Bose–Hubbard model on the body-centred cubic lattice at filling 3

Each site of the infinite body-centred cubic lattice holds any number of bosons, n = b†b. A site has 8 neighbours.
H = −Σ_⟨ij⟩ K_ij + Σ u_i, with K_ij = b_i†b_j + h.c. and u = 100n(n − 1).
Bound e, the lowest energy per site at mean density ⟨n⟩ = 3.

Bounds and percentage ranges are rounded outwards (lower ends down, upper ends up). Gaps and other percentages come from the printed numbers.

Anderson's bound writes H as a sum of overlapping cluster Hamiltonians h, each at least its lowest level. A chemical potential handles the density: replacing u by v = u − 420n shifts e by −1260. Each h conserves N = Σ n, so small N can be diagonalized (levels at or near the minimum are rounded down, to certified floors). For the tail of large N, h is bounded by a sum of one-site floors, since ±K_ij ≤ n_i + n_j.
A bond has h = −K₁₂ + (1/8)(v₁ + v₂). On |3, 3⟩, |4, 2⟩, |5, 1⟩, |6, 0⟩ (symmetrized) it is [−165, −2√6, 0, 0; −2√6, −140, −√10, 0; 0, −√10, −65, −√6; 0, 0, −√6, 60]. For N = 0…6 the lowest levels are 0, −53.5, −105.159, −134.558, −160.472, −165.651, −165.9292. For whole n the floor is 12.5n² − 66n ≥ 20n − 145.5 on each end, so h ≥ 20N − 291, which is at least −151 from N = 7 on. So e ≥ 1260 + 4 × (−165.9292) ≥ 596.283.

For the star of bonds around a site, let h be 0.85u − 420n at the centre, plus the mean of 0.15u − 65n − 4K over its 8 neighbours. For N = 0…30 the lowest levels are 0, −420.005, −670.017, −750.083, −758.372, −766.621, −774.832, −783.002, −791.13, −799.216, −807.258, −815.253, −819.939, −824.545, −829.071, −833.516, −837.879, −842.157, −846.345, −850.437, −851.526, −852.489, −853.33, −854.051, −854.649, −855.12, −855.455, −855.6411, −853.138, −850.458, −847.614, and none is below −844.610 from there to N = 35. For whole n the floor is 85n² − 509n ≥ 5n − 777 on the centre and 1.875n² − 10.5n ≥ 5n − 32 on each of 8 tips, so h ≥ 5N − 1033, which is at least −853 from N = 36 on. The stars add up to H with u replaced by u − 485n, so e ≥ 1455 − 855.6411 ≥ 599.358.

Trial states bound e from above. The best Gutzwiller product of one-site states that was found has n = 3. On-site energy 600 and hopping 0 give e ≤ 600.000. Products of clusters of 2 sites, holding 1/8 of the bonds, give 599.941. Those of 4 sites, holding 1/4 of the bonds, give 599.880. A pair gas starts from n = 3 everywhere, with energy 600. Exciting a bond to (|4, 2⟩ + |2, 4⟩)/√2 costs Δ = 200, with matrix element τ = 2√6. Let ψ be the square root of a distribution that excites disjoint bonds with weight y² each, y = 0.024. As ψ ≥ 0 and no off-diagonal element of H is positive, other hops can be dropped, and a bond that is excited with probability w adds at most w(Δ − 2τ/y). The monomer–dimer recursion gives w ≥ 0.0005710. With 4 bonds per site that adds at most −0.475, so e ≤ 599.525.

In the table, a cluster's bonds first have equal weights within a class, each with its share of its ends. Then each u, n and bond gets its own weight. The chemical potential is optimized for every entry. Sectors up to the listed N are certified one by one, on symmetric states, which hold the lowest level by Perron–Frobenius. An asterisk means that the tail's floor is reached, so a higher N could do better. Gaps from the reweighted bounds to 599.525 are relative to T = 0.932, the size of the retained hopping energy in the pair gas.
clusters | sites | N ≤ | states in the largest sector | e ≥ (equal) | e ≥ (reweighted) | gap | seconds
bonds | 2 | 24 | 13 | 596.283 | 596.283 | 348% | 0.09
4-rings | 4, 4 | 16 | 145 | 598.040 | 598.040 | 159% | 0.3
stars | 9 | 34 | 29647 | 599.101 | 599.359* | 18% | 34

For the stars, leaving the weights of n or of u unoptimized gives 599.127 or 599.101. With all weights free, also making equivalent sites agree on every P(n) up to n = 6 adds nothing visible. Thus 599.359 ≤ e ≤ 599.525, and the Gutzwiller bound is too high by 50% to 69% of T.

With the hopping scaled by s, using reweighted 4-rings:
s | e ≥ | Gutzwiller e ≤ | its largest |⟨b⟩|
1/4 | 599.879 | 600.000 | 0
1/2 | 599.517 | 600.000 | 0
3/4 | 598.907 | 600.000 | 0
5/4 | 596.907 | 600.000 | 0
3/2 | 595.499 | 600.000 | 0
2 | 591.836 | 599.664 | 0.62
As e is concave in s, the true hopping energy at s = 1 is at least (591.836 − 599.525)/1 = −7.689 and at most (599.525 − 599.879)/0.75 = −0.472.